Temple and Lehmann bounds for a wine-bottle well in two dimensions, |m| = 1

In the continuum in two dimensions, H = −∇² + V(r) (ħ = 1, mass ½), with V(r) = −50(1 + 2r²)e^(−r²). Bound the lowest level E with |m| = 1, using N-term polynomials in r times r^(3/2) e^(−2.5r) or in r² times r^(3/2) e^(−1.5r²) as reduced radial functions. Errors are relative to the binding energy.

Bounds are rounded outwards (lower ones down, upper ones up), and Temple's parameter ρ is rounded down. Errors and the gap come from the printed numbers.

Temple's bound, E ≥ ⟨H⟩ − σ²/(ρ − ⟨H⟩) with σ² = ⟨H²⟩ − ⟨H⟩², follows from (H − E)(H − ρ) ≥ 0. It needs a ρ above ⟨H⟩ and no higher than the rest of this sector's spectrum. Interval arithmetic shows V + 0.75/r² ≥ −0.13 + 0.2352/sinh²(0.56r) − 74.294976 sech²(0.56r). That Pöschl–Teller potential, a constant plus α²s(s − 1)/sinh²(αr) − α²b(b + 1) sech²(αr) with α = 0.56, s = 1.5 and b = 14.9, adds −α²(b − s − 2n)² to that constant for n nodes. It therefore has its second level at −0.13 − (0.56·11.4)² ≈ −40.885, so take ρ = −40.9. For reference, node counting gives −50.706205 < E < −50.706204. The tables give the N-term Ritz upper bound, that state's variance and Temple bound, and Lehmann's lower bound. Brackets give errors from the middle of the node count's interval.

For u = r^(3/2) e^(−2.5r), Hu/u = 7.5/r − 6.25 − 50e^(−r²) − 100r²e^(−r²). ⟨1/r⟩ = 5/3 ≈ 1.666667, ⟨e^(−r²)⟩ ≈ 0.5540005 and ⟨r²e^(−r²)⟩ ≈ 0.2539563, so ⟨H⟩ ≈ −46.8457. The square is 56.25/r² − 93.75/r + 39.0625 − 750e^(−r²)/r + 625e^(−r²) − 1500r e^(−r²) + 1250r²e^(−r²) + 2500e^(−2r²) + 10000r²e^(−2r²) + 10000r⁴e^(−2r²), so ⟨H²⟩ ≈ 234.4 − 156.3 + 39.1 − 863.3 + 346.3 − 512.4 + 317.4 + 937.8 + 1260.3 + 745.9 ≈ 2349.2 and σ² ≈ 154.7. Temple subtracts 154.7/5.946 ≈ 26.02.
With u normalized and ru added, the matrices of 1, H and H² are S ≈ [[1, 0.8], [0.8, 0.8]], H ≈ [[−46.8457, −36.4963], [−36.4963, −32.0962]] and G ≈ [[2349.2, 1784.34], [1784.34, 1497.94]]. From the unrounded entries, Ritz's equation is λ² + 69.8664λ + 1072.42 ≈ 0. Lehmann's bound, the best Temple bound in the span, is the root below ρ of det(G − ρH − λ(H − ρS)), here λ² + 76.3394λ + 268.545 ≈ 0.
N | Ritz | its σ² | its Temple bound | Lehmann
1 | −46.84 (7.6%) | 154.7 | −72.9 (44%) | −72.9 (44%)
2 | −47.09 (7.1%) | 164.4 | −73.7 (45%) | −72.7 (43%)
3 | −49.1 (3.2%) | 59.0 | −56.3 (11%) | −56.0 (10%)
4 | −50.11 (1.2%) | 55.8 | −56.2 (11%) | −53.7 (5.9%)
6 | −50.35 (0.70%) | 21.6 | −52.7 (3.9%) | −52.1 (2.7%)
8 | −50.618 (0.17%) | 19.7 | −52.7 (3.9%) | −51.42 (1.4%)
At N = 8 (1.2 s), the Ritz state's innermost 1% of probability carries 76% of σ², and its outermost 1% carries 5%.

For u = r^(3/2) e^(−1.5r²), Hu/u = 12 − 9r² − 50e^(−r²) − 100r²e^(−r²). ⟨r²⟩ = 2/3 ≈ 0.666667, ⟨e^(−r²)⟩ = 9/16 = 0.5625 and ⟨r²e^(−r²)⟩ = 9/32 = 0.28125, so ⟨H⟩ ≈ −50.2500. The square is 144 − 216r² + 81r⁴ − 1200e^(−r²) − 1500r²e^(−r²) + 1800r⁴e^(−r²) + 2500e^(−2r²) + 10000r²e^(−2r²) + 10000r⁴e^(−2r²), so ⟨H²⟩ ≈ 144.00 − 144.00 + 54.00 − 675.00 − 421.88 + 379.69 + 900.00 + 1440.00 + 864.00 ≈ 2540.81 and σ² ≈ 15.75. Temple subtracts 15.75/9.350 ≈ 1.684.
Adding r²u gives S ≈ [[1, 0.666667], [0.666667, 0.666667]], H ≈ [[−50.25, −33.1562], [−33.1562, −28.974]] and G ≈ [[2540.81, 1669.11], [1669.11, 1330.6]]. From the unrounded entries, Ritz's equation is λ² + 82.1953λ + 1604.72 ≈ 0. Lehmann's is λ² + 79.9487λ + 1457.63 ≈ 0.
N | Ritz | its σ² | its Temple bound | Lehmann
1 | −50.25 (0.90%) | 15.8 | −52.0 (2.6%) | −52.0 (2.6%)
2 | −50.27 (0.86%) | 14.7 | −51.9 (2.4%) | −51.9 (2.4%)
3 | −50.52 (0.37%) | 8.09 | −51.37 (1.3%) | −51.35 (1.3%)
4 | −50.673 (0.065%) | 1.87 | −50.87 (0.32%) | −50.86 (0.30%)
6 | −50.70516 (0.0021%) | 0.1015 | −50.7156 (0.019%) | −50.7154 (0.018%)
8 | −50.70567 (0.0011%) | 0.0560 | −50.7114 (0.010%) | −50.7113 (0.010%)
At N = 8 (80 ms), the Ritz state's innermost 1% of probability carries 17% of σ², and its outermost 1% carries 35%. The node count's ρ = −33.5 would take Lehmann's bound to −50.7089 (0.0053%).

With ρ = −40.9, the tables give at best −50.7113 ≤ E ≤ −50.70567, a gap of 0.011%.